Magnetization curves of an Ising model on the garnet lattice, with J₁, J₂, J₃ and J₄

The infinite garnet lattice has sites (0,2,−3), (−1,0,−2), (3,0,−2), (0,−2,−1), (2,−3,0), (−2,−1,0), (2,1,0), (−2,3,0), (0,2,1), (−3,0,2), (1,0,2), (0,−2,3), repeated with periods (4,4,4), (4,−4,4) and (−4,4,4), with metric R² = x² + y² + z². Each site has a spin σ = ±1, and H = Σ J σᵢσⱼ, counting each pair once, with couplings labelled by symmetry class.

class | R² | example | pairs per site
1 | 6 | (2,1,0) to (0,2,1) | 2
2 | 14 | (−2,−1,0) to (0,2,1) | 4
3 | 16 | (2,−3,0) to (2,1,0) | 1
4 | 20 | (−2,−1,0) to (2,1,0), ends share no class-1 neighbours | 2

Bound the least energy per site E₀ at each magnetization M from 0 to 1, for (J₁, J₂, J₃, J₄) = (4, 1, 1, 1), (10, 6, 1, 5) and (10, 5, −6, 3).

With spatial averages M = ⟨σ⟩ and C = ⟨σᵢσⱼ⟩, the energy per site is E = 2J₁C₁ + 4J₂C₂ + J₃C₃ + 2J₄C₄. An inequality that holds in every state of a small cluster can be averaged over all the cluster's symmetry images. That makes it a linear constraint on these moments in any configuration, periodic or not. Below, a, b, c, … are the values on a cluster's sites, in order, and brackets give the classes of their pairs. Coexisting domains of two structures attain the chord between their points (M, E). Kanamori's method proves a chord to be E₀ by writing E minus the chord as a sum of nonnegative terms.

For (4, 1, 1, 1), E = 8C₁ + 4C₂ + C₃ + 2C₄. A search of periodic cells suggests these structures, with moments (M, C₁, C₂, C₃, C₄):
I: σ = −1 only at (−1,0,−2), (−2,−1,0), (2,5,0), (0,2,1), (5,0,2), (0,−2,3), with periods (4,4,4), (4,−4,4), (−4,4,4) (12-site cell); (0, −1/3, 1/3, −1, −1); E = −13/3
II: σ = −1 only where 3x + y ≡ 1, 3 mod 8 (12-site cell); (1/3, −1/3, 1/3, −1/3, −1/3); E = −7/3
III: σ = −1 only at (0,2,1), (0,−2,3), with periods (4,4,4), (4,−4,4), (−4,4,4) (12-site cell); (2/3, 1/3, 1/3, 1/3, 1/3); E = 5
IV: σ = +1 everywhere; (1, 1, 1, 1, 1); E = 15

On the pair a (2,−3,0), b (2,1,0) [in class 3], L₁ = ⟨(1−a)(1−b)⟩ = 1 − 2M + C₃ ≥ 0.
On the equilateral triangle a (2,1,0), b (0,2,1), c (1,0,2) [all pairs in class 1], ⟨(a+b+c)²⟩ = 3 + 6C₁ ≥ 1, as the sum is odd, so L₂ = 1 + 3C₁ ≥ 0.
On the octahedron a (−1,0,−2), b (0,−2,−1), c (−2,−1,0), d (2,1,0), e (0,2,1), f (1,0,2) [ab, ac, bc, de, df, ef in class 1; ad, ae, bd, bf, ce, cf in 2; af, be, cd in 4], ⟨(a+b+c+d+e+f−1)²⟩ = 7 − 12M + 12C₁ + 12C₂ + 6C₄ ≥ 1, so L₃ = 1 − 2M + 2C₁ + 2C₂ + C₄ ≥ 0.
Chord I–II is exact, as E − (6M − 13/3) = L₁ + (4/3)L₂ + 2L₃ ≥ 0.
On (2,1,0), (0,2,1) [in class 1], L₄ = ⟨(1−a)(1−b)⟩ = 1 − 2M + C₁ ≥ 0.
On the sites of L₃, ⟨(a+b+c+d+e+f−3)²⟩ = 15 − 36M + 12C₁ + 12C₂ + 6C₄ ≥ 1, so L₅ = 7 − 18M + 6C₁ + 6C₂ + 3C₄ ≥ 0.
Chord II–III is exact, as E − (22M − 29/3) = L₁ + 4L₄ + (2/3)L₅ ≥ 0.
On (−2,−1,0), (2,1,0) [in class 4], L₆ = ⟨(1−a)(1−b)⟩ = 1 − 2M + C₄ ≥ 0.
On (−2,−1,0), (0,2,1) [in class 2], L₇ = ⟨(1−a)(1−b)⟩ = 1 − 2M + C₂ ≥ 0.
Chord III–IV is exact, as E − (30M − 15) = L₁ + 8L₄ + 2L₆ + 4L₇ ≥ 0.

So in a field, with energy E − hM, M = 0 for 0 < h < 6, M = 1/3 for 6 < h < 22, M = 2/3 for 22 < h < 30 and M = 1 for h > 30. A linear program at fixed M also bounds E₀, starting from the range that the one-site moment leaves each term alone (Fréchet's inequalities). The table gives its bound at the M of I, II and III as larger clusters are admitted, and the worst gap there, relative to the 13/3 by which I beats a random arrangement with the same M, which has E = 0.

M | 0 | 1/3 | 2/3 | gap
each term alone (Fréchet) | −15 | −5 | 5 | 246%
plus L on ≤ 3 sites | −29/3 | −5 | 5 | 123%
plus L on ≤ 6 sites | −13/3 | −7/3 | 5 | 0

For (10, 6, 1, 5), E = 20C₁ + 24C₂ + C₃ + 10C₄. The candidates are:
V: σ = −1 only at (−1,0,−2), (0,−2,−1), (−2,−1,0), (2,5,0), (5,0,2), (0,2,5), with periods (4,4,4), (4,−4,4), (−4,4,4) (12-site cell); (0, 1, −1, −1, −1); E = −15
VI: σ = −1 only where y + z ≡ 5, 7 mod 8 (12-site cell); (1/3, 1/3, −1/3, −1/3, −1/3); E = −5
III: M = 2/3, E = 55/3
IV: M = 1, E = 55

Chord V–VI is exact, as E − (30M − 15) = L₁ + 10L₃ + 4L₇ ≥ 0.
Chord VI–III is exact, as E − (70M − 85/3) = L₁ + (10/3)L₅ + 4L₇ ≥ 0.
Chord III–IV is exact, as E − (110M − 55) = L₁ + 20L₄ + 10L₆ + 24L₇ ≥ 0.
So M = 0 for 0 < h < 30, M = 1/3 for 30 < h < 70, M = 2/3 for 70 < h < 110 and M = 1 for h > 110. At M = 0 the linear program's bound, with Fréchet's inequalities always kept, drops from −15 to −85/3 without L₃. No other single L matters there.

For (10, 5, −6, 3), E = 20C₁ + 20C₂ − 6C₃ + 6C₄. The candidates are:
VII: σ = −1 only where z ≡ 2, 3 mod 4 (12-site cell); (0, −1/3, −1/3, 1, 1/3); E = −52/3
VIII: σ = −1 only where y ≡ 1 mod 2 (12-site cell); (1/3, −1/3, −1/3, 1, 1); E = −40/3
IX: σ = −1 only where y ≡ 3 mod 4 (12-site cell); (2/3, 1/3, 1/3, 1, 1/3); E = 28/3
IV: M = 1, E = 40

On (−2,−1,0), (0,2,1), (1,0,2) [bc in 1; ab, ac in 2], (a+b+c)² ≥ 1 gives L₈ = 1 + C₁ + 2C₂ ≥ 0.
Chord VII–VIII is exact, as E − (12M − 52/3) = (4/3)L₂ + 6L₃ + 4L₈ + 6(1 − C₃) ≥ 0.
Chord VIII–IX is exact, as E − (68M − 36) = 8L₄ + 2L₅ + 8L₇ + 6(1 − C₃) ≥ 0.
Chord IX–IV is exact, as E − (92M − 52) = 20L₄ + 6L₆ + 20L₇ + 6(1 − C₃) ≥ 0.
So M = 0 for 0 < h < 12, M = 1/3 for 12 < h < 68, M = 2/3 for 68 < h < 92 and M = 1 for h > 92.

The searches whose results were kept took 0.02 s, with candidate clusters and inequalities already listed.